Bose–Bose mixture on the lattice of corner-sharing octahedra at filling 1/2 + 1/4

Each site of the infinite lattice of corner-sharing octahedra (the anion sites of a cubic perovskite) holds any number of bosons a and b, with n = n_a + n_b. A site has 8 neighbours.
H = −Σ_⟨ij⟩ K_ij + Σ u_i, with K_ij = a_i†a_j + b_i†b_j + h.c. and u = 30n_a(n_a − 1) + 30n_b(n_b − 1) + 30n_a n_b.
Bound e, the lowest energy per site at mean density ⟨n_a⟩ = 1/2 and ⟨n_b⟩ = 1/4.

Bounds and percentage ranges are rounded outwards (lower ends down, upper ends up), and the tail's coefficients down. Gaps and other percentages come from the printed numbers.

Anderson's bound writes H as a sum of overlapping cluster Hamiltonians h, each at least its lowest level. A chemical potential handles the density: replacing u by v = u − 1.07n shifts e by −0.8025. Each h conserves N = Σ n, so small N can be diagonalized (levels at or near the minimum are rounded down, to certified floors). For the tail of large N, h is bounded by a sum of one-site floors, since ±K_ij ≤ n_i + n_j, and minimizing over the composition gives u ≥ (45/2)n² − 30n. Of the coefficients of n_a and n_b, the lower is used for n.
A bond has h = −K₁₂ + (1/8)(v₁ + v₂). On |a, b⟩, |ab, 0⟩ (symmetrized) it is [−0.2675, −2; −2, 3.4825]. For N = 0…2 the lowest levels, with their (N_a, N_b), are 0, −1.1338 (1, 0), −1.134 (1, 1). For whole n the floor is 2.8125n² − 4.88375n ≥ 3.6n − 5.7175 on each end, so h ≥ 3.6N − 11.435, which is at least −0.635 from N = 3 on. So e ≥ 0.8025 + 4 × (−1.134) ≥ −3.734.

For the star of bonds around a site, let h be 0.37u − 1.2n_a − 0.86n_b at the centre, plus the mean of 0.63u − 1.41n_a − 1.21n_b − 4K over its 8 neighbours. For N = 0…10 the lowest levels, with their (N_a, N_b), are 0, −2.192 (1, 0), −2.967 (1, 1), −3.572 (2, 1), −3.991 (3, 1), −4.283 (3, 2), −4.4399 (4, 2), −4.4409 (5, 2), −4.261 (5, 3), −3.745 (6, 3), −2.178 (6, 4), and none is below −0.375 from there to N = 14. For whole n the floor is 8.325n² − 16.3n ≥ 2.3n − 10.275 on the centre and 1.7718n² − 3.03875n ≥ 2.3n − 3.5903 on each of 8 tips, so h ≥ 2.3N − 38.9974, which is at least −4.4974 from N = 15 on. The stars add up to H with u replaced by u − 2.61n_a − 2.07n_b, so e ≥ 1.8225 − 4.4974 ≥ −2.675.

Trial states bound e from above. The best Gutzwiller product of one-site states that was found has probabilities P(0), P(1), … ≈ 0.272, 0.706, 0.022, <0.001, … with |⟨a⟩| = 0.48 and |⟨b⟩| = 0.36. From its unrounded amplitudes, on-site energy 0.813 and hopping −2.935 give e ≤ −2.122. Products of clusters of 2 sites, holding 1/8 of the bonds, give −2.137. Those of 3 sites, holding 1/4 of the bonds, give −2.154.

In the table, a cluster's bonds first have equal weights within a class, each with its share of its ends. Then each u, n_a, n_b and bond gets its own weight. The chemical potential is optimized for every entry. Sectors up to the listed N are certified one by one, on symmetric states, which hold the lowest level by Perron–Frobenius. An asterisk means that the tail's floor is reached, so a higher N could do better. Gaps from the reweighted bounds to −2.154 are relative to T = 2.97, the size of the hopping energy in the cluster product.
clusters | sites | N ≤ | states in the largest sector | e ≥ (equal) | e ≥ (reweighted) | gap | seconds
bonds | 2 | 18 | 50 | −3.733 | −3.733 | 53% | 0.5
pairs of adjacent bonds | 3 | 6 | 52 | −3.276 | −3.274 | 38% | 0.2
triangles | 3 | 6 | 19 | −3.204 | −3.204 | 35% | 0.07
two triangles on one bond | 4 | 7 | 202 | −3.141 | −3.130 | 33% | 0.6
stars | 9 | 14 | 14600 | −3.210* | −2.619* | 16% | 24

For the stars, leaving the weights of n or of u unoptimized gives −2.621 or −3.106. With all weights free, also making equivalent sites agree on every P(n) up to n = 4 gives −2.614. Thus −2.614 ≤ e ≤ −2.154, and the Gutzwiller bound is too high by 1.0% to 17% of T.

With the hopping scaled by s, using reweighted two triangles on one bond:
s | e ≥ | Gutzwiller e ≤
1/4 | −0.577 | −0.404
1/2 | −1.302 | −0.880
3/4 | −2.160 | −1.446
5/4 | −4.193 | −2.913
3/2 | −5.330 | −3.810
2 | −7.765 | −5.855
As e is concave in s, the true hopping energy at s = 1 is at least (−7.765 + 2.154)/1 = −5.611 and at most (−2.154 + 0.577)/0.75 < −2.102.